Moment hierarchy for the transverse-field Ising ferromagnet on the frustrated bilayer kagome lattice, J = (−0.8, −1, −1), h = 8

Spins 1/2 with Pauli matrices X, Y, Z sit on the infinite frustrated bilayer kagome lattice. Its 2D cell has six sites (A1 to A6), and A3(−1,1) is A3 shifted by (−1,1) cells. Each cell's 27 bonds form three symmetry classes:
class 1, J₁ = −0.8: A1–A3, A1–A3(−1,1), A1–A5, A1–A5(0,1), A2–A4, A2–A4(1,−1), A2–A6, A2–A6(1,0), A3–A5, A3–A5(1,0), A4–A6, A4–A6(0,1) (in a layer, making separate nets)
class 2, J₂ = −1: A1–A4, A2–A3, A5–A6 (rungs, making dimers)
class 3, J₃ = −1: A1–A2, A1–A2(−1,1), A1–A6, A1–A6(0,1), A2–A5, A2–A5(1,0), A3–A4, A3–A4(1,−1), A3–A6, A3–A6(1,0), A4–A5, A4–A5(0,1) (diagonals between the layers, making a connected net)
H = Σ J ZᵢZⱼ − h Σ Xᵢ counts each bond once, with h = 8. Bound the ground-state energy per site, e.

Bounds and proved ranges are rounded outwards (lower ends down, upper ends up). Gaps and percentages come from the printed numbers.

Let z₁, z₂, z₃ be the means of ⟨ZZ⟩ over each class and x that of ⟨X⟩ over the sites. Then e = −1.6 z₁ − 0.5 z₂ − 2z₃ − 8x. Squares give a first bound. Products are symmetrized, so that anticommuting strings cancel, and a string outside H is bounded by ±1.
Call A1 site 0 and A3, A5, A5(0,1), A3(−1,1), A4, A2, A6, A6(0,1), A2(−1,1) sites 1 to 9, with T₁ = Z₀Z₁+Z₀Z₂+Z₀Z₃+Z₀Z₄, T₂ = Z₀Z₅, T₃ = Z₀Z₆+Z₀Z₇+Z₀Z₈+Z₀Z₉ and T₄ = X₀. For V = −1.11 + 0.06 T₁ + 0.08 T₂ + 0.07 T₃ + T₄,
  0 ≤ V² = 1.2321 − 0.1332 T₁ − 0.1776 T₂ − 0.1554 T₃ − 2.22 T₄ + 0.0036 T₁² + 0.0096 T₁T₂ + 0.0084 T₁T₃ + 0.12 T₁T₄ + 0.0064 T₂² + 0.0112 T₂T₃ + 0.16 T₂T₄ + 0.0049 T₃² + 0.14 T₃T₄ + T₄².
On average T₁ = 4z₁, T₂ = z₂, T₃ = 4z₃, T₄ = x, T₁² ≤ 12 + 4z₁, T₁T₂ = 4z₃, T₁T₃ ≤ 8 + 4z₂ + 4z₃, T₁T₄ = 0, T₂² = 1, T₂T₃ = 4z₁, T₂T₄ = 0, T₃² ≤ 12 + 4z₁, T₃T₄ = 0 and T₄² = 1, so −0.454 z₁ − 0.144 z₂ − 0.5496 z₃ − 2.22 x ≥ −2.4077.
Multiplying by 3.524 gives e ≥ −8.48474 + R, with the remainder R = −0.00011 z₁ + 0.00746 z₂ − 0.06321 z₃ − 0.17672 x (rounded away from zero). Since z₁ ≤ 1, z₂ ≥ −1, z₃ ≤ 1 and x ≤ 1, R ≥ −0.2475. So e ≥ −8.7323.

Any state bounds e from above. These repeat a unit along the given cell vectors, perhaps with commuting or disjoint gates on top, so that interval arithmetic can evaluate them on the infinite lattice.
optimized unit | repeated by | e ≤
six unentangled spins | (1,0) (0,1) | −8.0024
six spins with 27 commuting gates exp(−iθSᶻSᶻ), one a bond, in local axes | (1,0) (0,1) | −8.1567
one 16-site and one 8-site cluster | (2,0) (0,2) | −8.0989
one 12-site cluster joined by three 4-site gates | (1,0) (1,−2) | −8.1331

The matrix ⟨P†Q⟩ over any list of operators is positive semidefinite in every state. A ground state averaged over symmetries keeps its energy, so entries can be equated under translations and 24 point operations, and many vanish or coincide by spin symmetries and time reversal. Optimizing over the remaining entries, or moments, is a semidefinite program, whose dual certificate is verified in interval arithmetic. The list is centred on A1, with 1 included, and reach is the sum of an operator's sites' distances from the centre, in bonds. For example, with A1, A3, A4, A2 as sites 0 to 3, the matrix's real part includes
P \ Q | Z₀ | Z₁ | Z₂ | Z₃ | iY₀
Z₀ | 1 | z₁ | z₂ | z₃ | x
Z₁ | z₁ | 1 | z₃ | z₂ | 0
Z₂ | z₂ | z₃ | 1 | z₁ | 0
Z₃ | z₃ | z₂ | z₁ | 1 | 0
iY₀ | x | 0 | 0 | 0 | 1

rung | operators added (how many) | moments | e ≥ | relative gap to −8.1567 | uncertified z₁, z₂, z₃, x | seconds
1 | X, Y, Z to reach 1 (30); H's own bond strings to reach 1 (9) | 36 | −8.2466 | 1.1% | 0.19, 0.20, 0.20, 0.93 | <0.1
2 | X, Y, Z to reach 3 (162); H's own bond strings to reach 3 (61) | 351 | −8.1773 | 0.25% | 0.12, 0.15, 0.12, 0.96 | 0.4
3 | other Pauli strings on bonds to reach 2 (232) | 1375 | −8.1707 | 0.17% | 0.10, 0.13, 0.11, 0.96 | 3
4 | X, Y, Z to reach 6 (570); H's own bond strings to reach 6 (203) | 3758 | −8.1693 | 0.15% | 0.10, 0.13, 0.11, 0.97 | 45

Starting from rung 3's −8.1707, each group of operators is either dropped or extended by one shell, and the extensions' gains were used to choose rung 4:
operators | e ≥ if dropped | next reach (how many) | moments | e ≥ if extended
X, Y, Z | −8.2086 | 4 (270) | 1796 | −8.1696
H's own bond strings | −8.1707 | 4 (85) | 1541 | −8.1707
other Pauli strings on bonds | −8.1773 | 3 (488) | 2959 | −8.1702
Dropping X, Y, Z costs most, 0.0379 or 271% of that rung's gap. Of the extensions that were run, that of X, Y, Z gains most, 0.0011 or 7.9% of that rung's gap.

Rung 4 raises the −8.7323 worked out above to −8.1693, with a separate certificate that isn't printed. So −8.1693 ≤ e ≤ −8.1567, which is 0.1543 to 0.1669 below the unentangled state's −8.0024. Quantum Monte Carlo on 864 sites at temperature 1/10 gives an uncertified −8.1645 ± 0.0029. Minimizing and maximizing a mean under rung 3 and e ≤ −8.1567 bounds it too.
symmetry-averaged mean | rung 4, uncertified | best trial state | proved range
z₁ | 0.099 | 0.079 | 0.059 to 0.161
z₂ | 0.129 | 0.115 | 0.065 to 0.203
z₃ | 0.108 | 0.088 | not run
x | 0.966 | 0.975 | 0.934 to 0.984
ZZ on A1–A3(−1,0) (2 steps) | 0.034 | not run | −0.005 to 0.105
ZZ on A1–A1(0,1) (2 steps) | 0.032 | not run | −0.005 to 0.104
ZZ on A1–A1(1,0) (3 steps) | 0.020 | not run | −0.029 to 0.099
ZZ on A1–A4(1,0) (3 steps) | 0.020 | not run | not run
ZZ on A1–A1(1,1) (4 steps) | 0.007 | not run | not run

At other values of h, rung 3 and a state with commuting gates, its repeating unit and angles chosen afresh for each row, give these bounds, beside the rung's uncertified means:
h | e ≥ | e ≤ | relative gap | z₁ | z₂ | z₃ | x | ZZ on A1–A3(−1,0)
2 | −4.3450 | −4.3443 | 0.016% | 0.94 | 0.94 | 0.94 | 0.25 | 0.94
4 | −5.0914 | −5.0835 | 0.16% | 0.75 | 0.75 | 0.75 | 0.50 | 0.75
6 | −6.3730 | −6.3413 | 0.50% | 0.41 | 0.42 | 0.41 | 0.78 | 0.37
10 | −10.1228 | −10.1181 | 0.046% | 0.06 | 0.09 | 0.07 | 0.98 | 0.01
12 | −12.0969 | −12.0946 | 0.019% | 0.05 | 0.06 | 0.05 | 0.99 | 0.01
16 | −16.0685 | −16.0676 | 0.0056% | 0.03 | 0.04 | 0.04 | 0.99 | 0.004